Seven quantum particles joined as a network of 10 bonds: bounds from springs

Seven distinguishable particles of mass 1 move in the one-dimensional continuum at zero total momentum. They are bonded along 12, 13, 14, 23, 24, 26, 34, 36, 56, 67, and H = Σpᵢ²/2mᵢ + Σ_bonds v(r), with ħ = 1. Bound the ground-state energy E for v = √r and v = r.

Bounds are rounded outwards (lower ones down, upper ones up), and the constants in their formulas in the safe direction; error margins can move even an exact value by one in its last digit. Percentages come from the printed numbers.

If the kinetic energy is at least Σap², with each p conjugate to its bond, then E is at least the sum of the lowest levels e(a) of ap² + v. The naive split divides each particle's 1/2m equally among its bonds. Any springs kr²/2 on the bonds give a split that wastes nothing: if their ground state has ⟨r²⟩ = (1/2)D on a bond, then a = kD²/2 and p = Σₗ⟨rₗ·r⟩pₗ/⟨r²⟩ (optimized Hall–Post). In the tables D, a and e are rounded down in turn, and sums count each bond of a row. For k = 1 the normal modes' z = ω² solve (z − 1)(z − 4)(z − 5)(z³ − 10z² + 27z − 14) = 0, and are 0.677, 1, 3.64, 4, 5, 5.68, so Σω = ΣD ≈ 10.35.
bonds | naive a | D | a
12, 13, 24, 34 | 1/6 + 1/8 = 7/24 | 0.962259 | 0.462971
14 | 1/6 + 1/6 = 1/3 | 0.999999 | 0.499999
23 | 1/8 + 1/8 = 1/4 | 0.894427 | 0.399999
26, 36 | 1/8 + 1/8 = 1/4 | 1.000281 | 0.500281
56, 67 | 1/2 + 1/8 = 5/8 | 1.303285 | 0.849275

For v = √r, scaling gives e(a) ≥ 1.05961 a^(1/5). The best springs obey k ∝ 1/D^(3/4), solved by iteration (0.06 s) and rounded.
bond | naive e | e at k = 1 | tuned k | D | a | e
12 (×4) | 0.8281 | 0.90835 | 0.94 | 0.99315 | 0.46358 | 0.90859
14 | 0.8505 | 0.92244 | 0.91 | 1.03975 | 0.49189 | 0.91943
23 | 0.8030 | 0.88218 | 1 | 0.91477 | 0.41840 | 0.89015
26 (×2) | 0.8030 | 0.92254 | 0.9 | 1.05729 | 0.50303 | 0.92355
56 (×2) | 0.9645 | 1.02554 | 0.66 | 1.59037 | 0.83466 | 1.02199
Summing over bonds gives E ≥ 8.5009 (naive), 9.33418 (k = 1) and 9.33502 (tuned k). Parabolas α + 0.843 kr²/2 that touch v lie above it, so envelope theory gives Σα + (1/2)Σω ≤ 6.6064 + 4.7989 × √0.843, and E ≤ 11.0126. A Gaussian with variances sD has ⟨H⟩ ≤ 1.1998/s + 8.4314 s^(1/4), so E ≤ 9.4160 at s = 0.637. Write it as exp(−ρ²/4s). Any function of this hyperradius ρ sees at most −0.79987∇² + 5.5624 √ρ in 6 dimensions, the operator that reproduces those terms, so E ≤ 9.3922.
Thus 9.33502 ≤ E ≤ 9.3922. Relative to the best upper bound, the three splits fall short by 9.5%, 0.62% and 0.61%, and the envelope misses by 17%. Tuning the springs closes 1% of the gap left at k = 1.

For v = r, scaling gives e(a) ≥ 1.01879 a^(1/3). The best springs obey k ∝ 1/√D, solved by iteration (0.05 s) and rounded.
bond | naive e | e at k = 1 | tuned k | D | a | e
12 (×4) | 0.6756 | 0.788138 | 0.96 | 0.982291 | 0.463149 | 0.788239
14 | 0.7063 | 0.808613 | 0.94 | 1.025978 | 0.494736 | 0.805766
23 | 0.6417 | 0.750650 | 1 | 0.907218 | 0.411522 | 0.757790
26 (×2) | 0.6417 | 0.808765 | 0.94 | 1.033458 | 0.501976 | 0.809677
56 (×2) | 0.8710 | 0.964792 | 0.79 | 1.459348 | 0.841230 | 0.961736
Summing over bonds gives E ≥ 7.0758 (naive), 8.258929 (k = 1) and 8.259338 (tuned k). Parabolas α + 1.69 kr²/2 that touch v lie above it, so envelope theory gives Σα + (1/2)Σω ≤ 3.2219 + 4.9462 × √1.69, and E ≤ 9.6520. A Gaussian with variances sD has ⟨H⟩ ≤ 1.2366/s + 8.2813 √s, so E ≤ 8.3032 at s = 0.447. Functions of its hyperradius see at most −0.82440∇² + 3.5241 ρ in 6 dimensions, so E ≤ 8.2895.
Thus 8.259338 ≤ E ≤ 8.2895. Relative to the best upper bound, the three splits fall short by 15%, 0.37% and 0.36%, and the envelope misses by 16%. Tuning the springs closes 1% of the gap left at k = 1.